Contact forces on a line: energy bounds for AABBC with masses 1 : 2 : 2

Particles on a continuous line, at zero total momentum, have H = Σpᵢ²/2mᵢ − Σgᵢⱼ δ(xᵢ − xⱼ), with ħ = 1, masses m_A = 1, m_B = 2 and m_C = 2, and couplings g_AA = 1, g_AB = 3, g_AC = 3, g_BB = 1 and g_BC = 0. Like particles are bosons. Bound the bottom E of the spectrum of AABBC, and test its stability.

Bounds given as decimals are rounded outwards (lower ones down, upper ones up), and decimal values of ε down. Percentages come from the printed numbers.

Pairs. If the kinetic energy is shared out as Σaᵢⱼpᵢⱼ², with pᵢⱼ conjugate to xᵢ − xⱼ, each attractive pair contributes at least −g²/4a. With μ the reduced mass, the naive a = 1/(8μ) drops the pairs' overall motion, and Hall and Post's a = (mᵢ + mⱼ)/(2μΣm) does not. Their optimized version also mixes spectators' momenta into each pᵢⱼ (particles are numbered alphabetically). Percentages are gaps to the best upper bound, relative to its size.
The attractive pairs AA, AB, AC and BB get a = (1/4, 3/16, 3/16, 1/8) and E ≥ −1 + 4 × (−12) + 2 × (−12) − 2 = −75 (150%), or a = (1/4, 9/32, 9/32, 1/4) and E ≥ −1 + 4 × (−8) + 2 × (−8) − 1 = −50 (66%). With p₁₂ = (p₁ − p₂)/2, p₁₃ = (p₁ − p₃)/2 − (4/41)p₂ − (1/41)p₄ + (1/82)p₅, p₁₅ = (p₁ − p₅)/2 − (5/88)p₂ + (1/22)(p₃ + p₄) and p₃₄ = (p₃ − p₄)/2, the shares can be a = (0.15719, 0.40586, 0.42429, 0.13267), rounded down, and E ≥ −36.26 (21%).

Orderings. Cut space into the orderings of the particles, and split each contact's g into shares y and y′ for the two orderings that meet there. In one ordering, give the particles numbers u that step up by y from left to right. Completing the squares |∂ᵢΨ + 2mᵢuᵢΨ|², with Σmu shifted to 0, absorbs those shares and leaves the energy ε = −2[Σmu² − (Σmu)²/Σm], so E ≥ min ε. One choice is y = g/2. Another is Barta's, 2mᵢuᵢ = −∂ᵢ ln ψ for ψ = exp(−Σκᵢⱼ|xᵢ − xⱼ|) with κ = μg, and then ε is ψ's local energy. Mirror images are counted together.
Here κ = 1/2 (AA), 2 (AB), 2 (AC), 1 (BB) and 0 (BC).
ordering | ε for y = g/2 | 2mu from ψ | its ε
AABBC | −223/16 | −13/2, −11/2, 3, 5, 4 | −195/4
AABCB | −151/16 | −13/2, −11/2, 3, 4, 5 | −195/4
AACBB | −191/16 | −13/2, −11/2, 4, 3, 5 | −195/4
ABABC | −45 | −13/2, −1, −3/2, 5, 4 | −131/4
ABACB | −45 | −13/2, −1, −3/2, 4, 5 | −131/4
ABBAC | −711/16 | −13/2, −1, 1, 5/2, 4 | −115/4
ABBCA | −207/16 | −13/2, −1, 1, 0, 13/2 | −171/4
ABCAB | −36 | −13/2, −1, 0, 5/2, 5 | −123/4
ABCBA | −9 | −13/2, −1, 0, 1, 13/2 | −171/4
ACABB | −207/4 | −13/2, 0, −3/2, 3, 5 | −123/4
ACBAB | −36 | −13/2, 0, −1, 5/2, 5 | −123/4
BAABC | −543/16 | −5, −5/2, −3/2, 5, 4 | −83/4
BAACB | −543/16 | −5, −5/2, −3/2, 4, 5 | −83/4
BABAC | −81 | −5, −5/2, 1, 5/2, 4 | −67/4
BACAB | −81 | −5, −5/2, 0, 5/2, 5 | −75/4
BBAAC | −639/16 | −5, −3, 3/2, 5/2, 4 | −67/4
Halving is limited by BABAC, where u = (0, 3/2, 3, 9/2, 6) and E ≥ −2[225/2 − 24²/8] = −81 (170%). Barta's choice is limited by AABBC, and gives E ≥ −195/4 (62%).

Best shares. Maximizing min ε, with y + y′ ≥ g at each contact, is a convex problem, whose solution is rounded here. The last column compares its multipliers with the orderings' probabilities in the best one-term trial state, each rounded so that they add up to 1.
ordering | y | ε | probability
AABBC | 0.5, 2.64, 0.5, −0.18 | −30.79 | 0.067 / 0.050
AABCB | 0.5, 2.74, 0.19, 0.18 | −30.80 | 0.057 / 0.044
AACBB | 0.5, 2.87, −0.19, 0.5 | −30.72 | 0.062 / 0.047
ABABC | 2.13, 0.36, 1.67, −0.17 | −30.63 | 0.072 / 0.067
ABACB | 2.21, 0.26, 1.55, 0.17 | −30.77 | 0.063 / 0.059
ABBAC | 2.32, 0.5, 1.33, 0.29 | −30.80 | 0.081 / 0.085
ABBCA | 2.49, 0.5, −0.2, 2.71 | −30.76 | 0.090 / 0.075
ABCAB | 2.41, 0.17, 1.45, 0.44 | −30.59 | 0.068 / 0.069
ABCBA | 2.56, 0.2, 0.2, 2.56 | −30.80 | 0.040 / 0.035
ACABB | 2.33, 0.13, 1.4, 0.5 | −30.69 | 0.071 / 0.069
ACBAB | 2.55, −0.17, 1.6, 0.51 | −30.81 | 0.075 / 0.075
BAABC | 0.87, 0.5, 1.91, −0.14 | −30.89 | 0.055 / 0.067
BAACB | 0.79, 0.5, 1.81, 0.14 | −30.55 | 0.049 / 0.059
BABAC | 0.68, 1.3, 1.09, 0.45 | −30.63 | 0.064 / 0.085
BACAB | 0.59, 1.19, 1.19, 0.59 | −31.02 | 0.028 / 0.035
BBAAC | 0.5, 1.7, 0.5, 0.67 | −30.75 | 0.058 / 0.079
So E ≥ −31.02, and with six decimals in y, E ≥ −30.74 (2.3%, 0.1 s).

Upper bounds. The state exp(−Σ c × gap between neighbours) is continuous if each rate c depends only on the two groups that the gap separates, and an ordering then has weight Π1/c, as does its mirror image.
Barta's ψ has c = 13/2 (A|ABBC), 5 (B|AABC), 4 (C|AABB), 12 (AA|BBC), 15/2 (AB|ABC), 13/2 (AC|ABB), 8 (BB|AAC) and 9 (BC|AAB), and the weighted mean of its ε gives E ≤ −28.58. Rates (5.9, 5.9, 5.2, 11, 8.2, 7.5, 8.9, 9.5) give −29.78, and a sum of six such terms gives −30.05 (12 s).

Result. The same method bounds the fragments, whose energies are the break-up thresholds. For the whole cluster, −30.74 ≤ E ≤ −30.05. The thresholds obey E(AABB) ≥ −19.32, E(AABC) ≥ −17.06, E(ABBC) ≥ −12.88 and E(ABB) + E(AC) ≥ −11.42, and the rest are no lower than the last, so AABBC is stable by at least 10.